Solvable potentials from below for a cubic potential on the line

A particle on the line has H = −d²/dx² + V with V = 9|x|³ − 4x² − |x|/2 (ħ²/2m = 1). E₀ < E₁ < … are its levels among odd states. Bound the first levels from below, each by its own solvable potential, and enclose the spacing E₁ − E₀.

Bounds are rounded outwards (lower ones down, upper ones up). Percentages and bounds on E₁ − E₀ come from the rounded numbers as printed.

Writing ψ = xf(|x|) makes f a radial function in 3 dimensions, with ∇²f = f″ + 2f′/x and weight x². Below, x stands for |x|.

By the min–max principle, V ≥ V₀ + C everywhere puts each level at least C above the matching level of V₀. The best V₀ can differ for each n.

Level n = 0. The harmonic potential V₀ = 25x²/4 has levels eₙ = (5/2)(4n + 3). Since
  V − V₀ + 12/5 = 9x³ − 41x²/4 − x/2 + 12/5 = 9x(x − 3/4)² + (13/4)(x − 89/104)² + 331/16640 ≥ 0
min–max gives E₀ ≥ 15/2 − 12/5 = 51/10.

Level n = 1. The harmonic potential V₀ = 9x² has levels eₙ = 3(4n + 3). Since
  V − V₀ + 23/5 = 9x³ − 13x² − x/2 + 23/5 = 9x(x − 1)² + 5(x − 19/20)² + 7/80 ≥ 0
min–max gives E₁ ≥ 21 − 23/5 = 82/5.

Level n = 2. The harmonic potential V₀ = 49x²/4 has levels eₙ = (7/2)(4n + 3). Since
  V − V₀ + 17/2 = 9x³ − 65x²/4 − x/2 + 17/2 = (x − 5/4)²(9x + 111/64) + (289/64)(x − 77/68)² ≥ 0
min–max gives E₂ ≥ 77/2 − 17/2 = 30.

Upper bounds. The eigenvalues of H on any two-dimensional subspace, its Ritz values, lie above E₀ and E₁ in turn. Take φ = x² e^(−5x) and the orthogonal χ = (x − 7/10)φ. Matrix elements are taken as (g, Hh) = ∫(g′h′ + Vgh). Averaging over the normalized φ², ⟨xⁿ⁺¹⟩/⟨xⁿ⟩ = (n + 7)/10, so ⟨1/x²⟩ = 10/3, ⟨1/x⟩ = 5/3, ⟨x⟩ = 7/10, ⟨x²⟩ = 14/25, ⟨x³⟩ = 63/125, ⟨x⁴⟩ = 63/125 and ⟨x⁵⟩ = 693/1250. Then
  (φ, Hφ) = ⟨9x³ − 4x² − x/2 + 25 − 20/x + 4/x²⟩ = 567/125 − 56/25 − 7/20 + 25 − 100/3 + 40/3 = 3473/500
  (φ, Hχ) = ⟨9x⁴ − 103x³/10 + 23x²/10 + 507x/20 − 85/2 + 20/x − 14/(5x²)⟩ = 567/125 − 6489/1250 + 161/125 + 3549/200 − 85/2 + 100/3 − 28/3 = −611/5000
  (χ, Hχ) = ⟨9x⁵ − 83x⁴/5 + 951x³/100 + 1187x²/50 − 13049x/200 + 225/4 − 91/(5x) + 49/(25x²)⟩ = 6237/1250 − 5229/625 + 59913/12500 + 8309/625 − 91343/2000 + 225/4 − 91/3 + 98/15 = 74457/50000
  ‖χ‖² = ⟨x² − 7x/5 + 49/100⟩ = 14/25 − 49/50 + 49/100 = 7/100
The Ritz values solve (E − 3473/500)(E − 74457/3500) = 373321/1750000, so E₀ ≤ 12346/875 − √((25073/3500)² + 373321/1750000) < 7.0 and E₁ ≤ 12346/875 + √((25073/3500)² + 373321/1750000) < 21.3.

So 5.1 ≤ E₀ ≤ 7.0 and 16.4 ≤ E₁ ≤ 21.3, which gives 9.4 ≤ E₁ − E₀ ≤ 16.2. Numerically (not certified) the levels are 6.00, 18.75 and 33.58, so the lower bounds 5.1, 16.4 and 30.0 miss by 7.1%, 18% and 28% of the first spacing.